Building the Kantorovich potential of three electrons on 10 sites of a kagome lattice

A finite lattice model has three electrons, at most one per site. Along two unit vectors at 60°, the sites are A (0,0), B (3,0), C (0,1), D (2,1), E (0,2), F (1,2), G (2,2), H (3,2), J (0,3), K (2,3):

  A     B
   C   D
    E F G H
     J   K

The Coulomb pair energy 60/r is rounded to w = 60, 35, 30, 23, 20, 17, 17, 14 at squared distances r² = 1, 3, 4, 7, 9, 12, 13, 19. The mean occupations are ρ = A 0.45, B 0.2, C 0.25, D 0.25, E 0.15, F 0.35, G 0.45, H 0.3, J 0.4, K 0.2. A plan is a mixture of configurations (lists of occupied sites) with these means, and V is the least mean repulsion of any plan. No quantum state with these occupations has less.

The pair energies are
   B  C  D  E  F  G  H  J  K
A 20 60 23 30 23 17 14 20 14
B    23 60 23 30 35 30 20 23
C       30 60 35 23 17 30 17
D          35 60 60 35 30 30
E             60 30 20 60 23
F                60 30 60 35
G                   60 35 60
H                      23 60
J                         30

Given any potential u on the sites, call a configuration's repulsion minus its sum of u its net energy. If c is the lowest of the 120 net energies, averaging gives V ≥ c + Σ u_i ρ_i. Start from the potential of ρ less the one unit of charge nearest the site (its own first), rounded: u = A 37, B 47, C 50, D 67, E 60, F 77, G 72, H 46, J 53, K 49. The lowest is AFH, with c = 67 − 37 − 77 − 46 = −93, so V ≥ −93 + 168.45 = 75.45.

If every lowest configuration has at most k electrons in a set S, but ρ(S) > k, raising u on S by δ gains δ(ρ(S) − k), until a fuller configuration ties. Each step scans many sets for an S with a large gain. It lists the configurations that are lowest, then one that ties with them soonest and its present net energy.
1. S = BCDJ has ρ = 1.1 but gets none from AFH. BEG has 1 there, at 88 − 47 − 60 − 72 = −91, so δ = 2. Now u = (37, 49, 52, 69, 60, 77, 72, 46, 55, 49), c = −93, V ≥ 77.65.
2. S = BDFGHJK has ρ = 2.15 but gets 2 from AFH, BEG, CDK, CFH. BFK has 3 there, at 88 − 49 − 77 − 49 = −87, so δ = 6. Now u = (37, 55, 52, 75, 60, 83, 78, 52, 61, 55), c = −105, V ≥ 78.55.
3. S = DFGJ has ρ = 1.45 but gets 1 from AFH, BEG, BFK, CDK, CFH. AGJ has 2 there, at 72 − 37 − 78 − 61 = −104, so δ = 1. Now u = (37, 55, 52, 76, 60, 84, 79, 52, 62, 55), c = −106, V ≥ 79.
4. S = DEFJ has ρ = 1.15 but gets 1 from AFH, AGJ, BEG, BFK, BGJ, CDK, CFH. DEK has 2 there, at 88 − 76 − 60 − 55 = −103, so δ = 3. Now u = (37, 55, 52, 79, 63, 87, 79, 52, 65, 55), c = −109, V ≥ 79.45.
5. S = DFG has ρ = 1.05 but gets 1 from AFH, AGJ, BEG, BFK, BGJ, CDK, CFH, DEK, DJK. AFG has 2 there, at 100 − 37 − 87 − 79 = −103, so δ = 6. Now u = (37, 55, 52, 85, 63, 93, 85, 52, 65, 55), c = −115, V ≥ 79.75.
6. S = ABCDEFJ has ρ = 2.05 but gets 2 from AFG, AFH, AGJ, BEG, BFK, BGJ, CDK, CFH, DEK, DJK. ADJ has 3 there, at 73 − 37 − 85 − 65 = −114, so δ = 1. Now u = (38, 56, 53, 86, 64, 94, 85, 52, 66, 55), c = −117, V ≥ 79.8.

The lowest configurations can now be mixed into ρ, and such a plan attains the bound:
probability | configuration | repulsion | sum of u
0.2 | AGJ | 17 + 20 + 35 = 72 | 189
0.15 | AFH | 23 + 14 + 30 = 67 | 184
0.15 | BGJ | 35 + 20 + 35 = 90 | 207
0.15 | CFH | 35 + 17 + 30 = 82 | 199
0.1 | CDK | 30 + 17 + 30 = 77 | 194
0.1 | DEK | 35 + 30 + 23 = 88 | 205
0.05 | ADJ | 23 + 20 + 30 = 73 | 190
0.05 | AFG | 23 + 17 + 60 = 100 | 217
0.05 | BEG | 23 + 35 + 30 = 88 | 205
Hence V = 0.2·72 + 0.15·67 + 0.15·90 + 0.15·82 + 0.1·77 + 0.1·88 + 0.05·73 + 0.05·100 + 0.05·88 = 79.8, which is 59.3 below the mean field, Σ_{i<j} w_ij ρ_i ρ_j = 139.1. Relative to that 59.3, the gap was 7.3% initially, 3.6% after step 1, 1.3% after step 3 and 0.084% after step 5.